Anticommuting sets for the Majorana–Hubbard model on a tree of eight sites

The γᵢ are Hermitian, with γᵢγⱼ + γⱼγᵢ = 2δᵢⱼ, and act on 16 states, of both fermion parities. A string is a Hermitian product such as iγ₁γ₂, and squares to 1. Enclose the lowest eigenvalue E₀ of
  (a) H = iγ₁γ₂ + iγ₂γ₃ + iγ₃γ₄ + iγ₄γ₅ + iγ₄γ₆ + iγ₅γ₇ + iγ₆γ₈ + 2γ₂γ₃γ₄γ₆ + 2γ₃γ₄γ₅γ₇ + 2γ₃γ₄γ₆γ₈ + 2γ₄γ₅γ₆γ₇
  (b) H = iγ₁γ₂ + iγ₂γ₃ + iγ₃γ₄ + iγ₄γ₅ + iγ₄γ₆ + iγ₅γ₇ + iγ₆γ₈ + 3γ₂γ₃γ₄γ₅ + 3γ₂γ₃γ₄γ₆ + 3γ₃γ₄γ₅γ₇

Bounds are rounded outwards (lower ones down, upper ones up). Percentages come from the rounded numbers as printed.

(a) Giving each term its own lowest eigenvalue, E₀ ≥ −15. These terms anticommute:
  iγ₁γ₂ with iγ₂γ₃, γ₂γ₃γ₄γ₆
  iγ₂γ₃ with iγ₃γ₄, γ₃γ₄γ₅γ₇, γ₃γ₄γ₆γ₈
  iγ₃γ₄ with iγ₄γ₅, iγ₄γ₆, γ₄γ₅γ₆γ₇
  iγ₄γ₅ with iγ₄γ₆, iγ₅γ₇, γ₂γ₃γ₄γ₆, γ₃γ₄γ₆γ₈
  iγ₄γ₆ with iγ₆γ₈, γ₃γ₄γ₅γ₇
  iγ₆γ₈ with γ₂γ₃γ₄γ₆, γ₄γ₅γ₆γ₇
  γ₂γ₃γ₄γ₆ with γ₃γ₄γ₆γ₈
  γ₃γ₄γ₅γ₇ with γ₄γ₅γ₆γ₇
A sum Σ aP of mutually anticommuting strings squares to Σ a², so it is at least −√(Σ a²). Splitting the terms into such groups,
  iγ₂γ₃ + iγ₃γ₄ ≥ −√(1 + 1) = −√2
  iγ₄γ₅ + 2γ₂γ₃γ₄γ₆ + 2γ₃γ₄γ₆γ₈ ≥ −√(1 + 4 + 4) = −3
  iγ₄γ₆ + iγ₆γ₈ ≥ −√(1 + 1) = −√2
  2γ₃γ₄γ₅γ₇ + 2γ₄γ₅γ₆γ₇ ≥ −√(4 + 4) = −2√2
  iγ₁γ₂ + iγ₅γ₇ ≥ −2 (term by term)
and E₀ ≥ −5 − 4√2 ≥ −10.6569.

Putting a = ⟨P⟩ gives Σ⟨P⟩² ≤ 1 on any such set. These inequalities can be added with weights, even where the sets overlap. The weighted sets
  4 × {iγ₁γ₂, iγ₂γ₃}
  4 × {iγ₃γ₄, iγ₄γ₅, iγ₄γ₆}
  3 × {iγ₄γ₅, iγ₅γ₇}
  1 × {iγ₂γ₃, γ₃γ₄γ₅γ₇}
  1 × {iγ₄γ₆, γ₃γ₄γ₅γ₇}
  6 × {γ₃γ₄γ₅γ₇, γ₄γ₅γ₆γ₇}
  1 × {iγ₆γ₈, γ₂γ₃γ₄γ₆}
  3 × {iγ₆γ₈, γ₄γ₅γ₆γ₇}
  8 × {iγ₄γ₅, γ₂γ₃γ₄γ₆, γ₃γ₄γ₆γ₈}
add up to 4⟨iγ₁γ₂⟩² + 5⟨iγ₂γ₃⟩² + 4⟨iγ₃γ₄⟩² + 15⟨iγ₄γ₅⟩² + 5⟨iγ₄γ₆⟩² + 3⟨iγ₅γ₇⟩² + 4⟨iγ₆γ₈⟩² + 9⟨γ₂γ₃γ₄γ₆⟩² + 8⟨γ₃γ₄γ₅γ₇⟩² + 8⟨γ₃γ₄γ₆γ₈⟩² + 9⟨γ₄γ₅γ₆γ₇⟩² ≤ 31. By Cauchy–Schwarz, with each squared coupling divided by its coefficient in that sum,
  ⟨H⟩² ≤ 31·(1/4 + 1/5 + 1/4 + 1/15 + 1/5 + 1/3 + 1/4 + 4/9 + 4/8 + 4/8 + 4/9) = 19189/180,
so E₀ ≥ −10.3250.

For an upper bound, start from the state with iγ₁γ₂ = iγ₃γ₄ = iγ₅γ₇ = iγ₆γ₈ = −1. With c = cos θ and s = sin θ, U = exp(iθG/2) has U†PU = cP + i·sPG if P anticommutes with G. Apply U in turn for
  G = iγ₂γ₈, c₁ = 15/17, s₁ = 8/17
  G = iγ₄γ₇, c₂ = 40/41, s₂ = 9/41
Only products of the fixed strings have nonzero means in the starting state, so ⟨iγ₁γ₂⟩ = ⟨iγ₆γ₈⟩ = −c₁ = −15/17, ⟨iγ₂γ₃⟩ = ⟨iγ₄γ₆⟩ = ⟨γ₄γ₅γ₆γ₇⟩ = 0, ⟨iγ₃γ₄⟩ = ⟨iγ₅γ₇⟩ = −c₂ = −40/41, ⟨iγ₄γ₅⟩ = −s₂ = −9/41, ⟨γ₂γ₃γ₄γ₆⟩ = −s₁c₂ = −320/697, ⟨γ₃γ₄γ₅γ₇⟩ = −1, ⟨γ₃γ₄γ₆γ₈⟩ = −c₁c₂ = −600/697. This gives ⟨H⟩ = −15/17 − 40/41 − 9/41 − 40/41 − 15/17 + 2·(−320/697) + 2·(−1) + 2·(−600/697) = −5977/697 ≤ −8.5753.

Hence −10.3250 ≤ E₀ ≤ −8.5753, a gap of 20% of the trial energy's depth below the spectrum's mean (at 0). Numerically (uncertified) E₀ ≈ −8.7023, so the lower bound has 93% of the slack. In the numerical ground state the sets have Σ⟨P⟩² ≈ 0.83, 0.97, 0.98, 0.95, 0.96, 0.97, 0.96, 0.83, 0.98. Equality in the bound would need, among other things, ⟨γ₄γ₅γ₆γ₇⟩ ≈ −0.67, ⟨iγ₄γ₆⟩ ≈ −0.60 and ⟨γ₂γ₃γ₄γ₆⟩ ≈ −0.67, where that state has −0.15, 0.12 and −0.39.

(b) Term by term, E₀ ≥ −16. These terms anticommute:
  iγ₁γ₂ with iγ₂γ₃, γ₂γ₃γ₄γ₅, γ₂γ₃γ₄γ₆
  iγ₂γ₃ with iγ₃γ₄, γ₃γ₄γ₅γ₇
  iγ₃γ₄ with iγ₄γ₅, iγ₄γ₆
  iγ₄γ₅ with iγ₄γ₆, iγ₅γ₇, γ₂γ₃γ₄γ₆
  iγ₄γ₆ with iγ₆γ₈, γ₂γ₃γ₄γ₅, γ₃γ₄γ₅γ₇
  iγ₅γ₇ with γ₂γ₃γ₄γ₅
  iγ₆γ₈ with γ₂γ₃γ₄γ₆
  γ₂γ₃γ₄γ₅ with γ₂γ₃γ₄γ₆, γ₃γ₄γ₅γ₇
Grouping the terms,
  iγ₁γ₂ + 3γ₂γ₃γ₄γ₅ + 3γ₂γ₃γ₄γ₆ ≥ −√(1 + 9 + 9) = −√19
  iγ₂γ₃ + 3γ₃γ₄γ₅γ₇ ≥ −√(1 + 9) = −√10
  iγ₃γ₄ + iγ₄γ₅ + iγ₄γ₆ ≥ −√(1 + 1 + 1) = −√3
  iγ₅γ₇ + iγ₆γ₈ ≥ −2 (term by term)
and E₀ ≥ −2 − √3 − √10 − √19 ≥ −11.2533.

The weighted sets
  2 × {iγ₂γ₃, iγ₃γ₄}
  2 × {iγ₃γ₄, iγ₄γ₅, iγ₄γ₆}
  8 × {iγ₁γ₂, γ₂γ₃γ₄γ₅, γ₂γ₃γ₄γ₆}
  4 × {iγ₄γ₅, iγ₅γ₇}
  3 × {iγ₂γ₃, γ₃γ₄γ₅γ₇}
  9 × {iγ₄γ₆, γ₂γ₃γ₄γ₅, γ₃γ₄γ₅γ₇}
  5 × {iγ₆γ₈, γ₂γ₃γ₄γ₆}
add up to 8⟨iγ₁γ₂⟩² + 5⟨iγ₂γ₃⟩² + 4⟨iγ₃γ₄⟩² + 6⟨iγ₄γ₅⟩² + 11⟨iγ₄γ₆⟩² + 4⟨iγ₅γ₇⟩² + 5⟨iγ₆γ₈⟩² + 17⟨γ₂γ₃γ₄γ₅⟩² + 13⟨γ₂γ₃γ₄γ₆⟩² + 12⟨γ₃γ₄γ₅γ₇⟩² ≤ 33. By Cauchy–Schwarz,
  ⟨H⟩² ≤ 33·(1/8 + 1/5 + 1/4 + 1/6 + 1/11 + 1/4 + 1/5 + 9/17 + 9/13 + 9/12) = 949343/8840,
so E₀ ≥ −10.3630.

For an upper bound, start from the state with iγ₁γ₂ = iγ₃γ₄ = iγ₅γ₇ = iγ₆γ₈ = −1. Apply U in turn for
  G = γ₂γ₃γ₄γ₈, c₁ = 3/5, s₁ = 4/5
  G = γ₂γ₃γ₄γ₇, c₂ = 12/13, s₂ = 5/13
  G = iγ₂γ₄, c₃ = 15/17, s₃ = 8/17
  G = iγ₄γ₇, c₄ = 40/41, s₄ = 9/41
Then ⟨iγ₁γ₂⟩ = −c₁c₂c₃ = −108/221, ⟨iγ₂γ₃⟩ = −s₃ = −8/17, ⟨iγ₃γ₄⟩ = −c₃c₄ = −600/697, ⟨iγ₄γ₅⟩ = −s₂s₃c₄ − c₂s₄ = −3436/9061, ⟨iγ₄γ₆⟩ = −s₁c₂s₃c₄ + s₁s₂s₄ = −60/221, ⟨iγ₅γ₇⟩ = −c₂c₄ + s₂s₃s₄ = −600/697, ⟨iγ₆γ₈⟩ = −c₁ = −3/5, ⟨γ₂γ₃γ₄γ₅⟩ = −s₂c₄ − c₂s₃s₄ = −8/17, ⟨γ₂γ₃γ₄γ₆⟩ = −s₁c₂c₄ + s₁s₂s₃s₄ = −480/697, ⟨γ₃γ₄γ₅γ₇⟩ = −c₂c₃ = −180/221. This gives ⟨H⟩ = −108/221 − 8/17 − 600/697 − 3436/9061 − 60/221 − 600/697 − 3/5 + 3·(−8/17) + 3·(−480/697) + 3·(−180/221) ≤ −9.8528.

Hence −10.3630 ≤ E₀ ≤ −9.8528, a gap of 5.2% of the trial energy's depth below the spectrum's mean (at 0). Numerically E₀ ≈ −9.9972, so the lower bound has 72% of the slack. In the ground state the sets have Σ⟨P⟩² ≈ 0.90, 0.97, 0.98, 0.86, 0.91, 0.99, 0.89. Equality in the bound would need, among other things, ⟨γ₂γ₃γ₄γ₅⟩ ≈ −0.56, ⟨iγ₂γ₃⟩ ≈ −0.64 and ⟨iγ₄γ₅⟩ ≈ −0.53, where that state has −0.47, −0.54 and −0.46.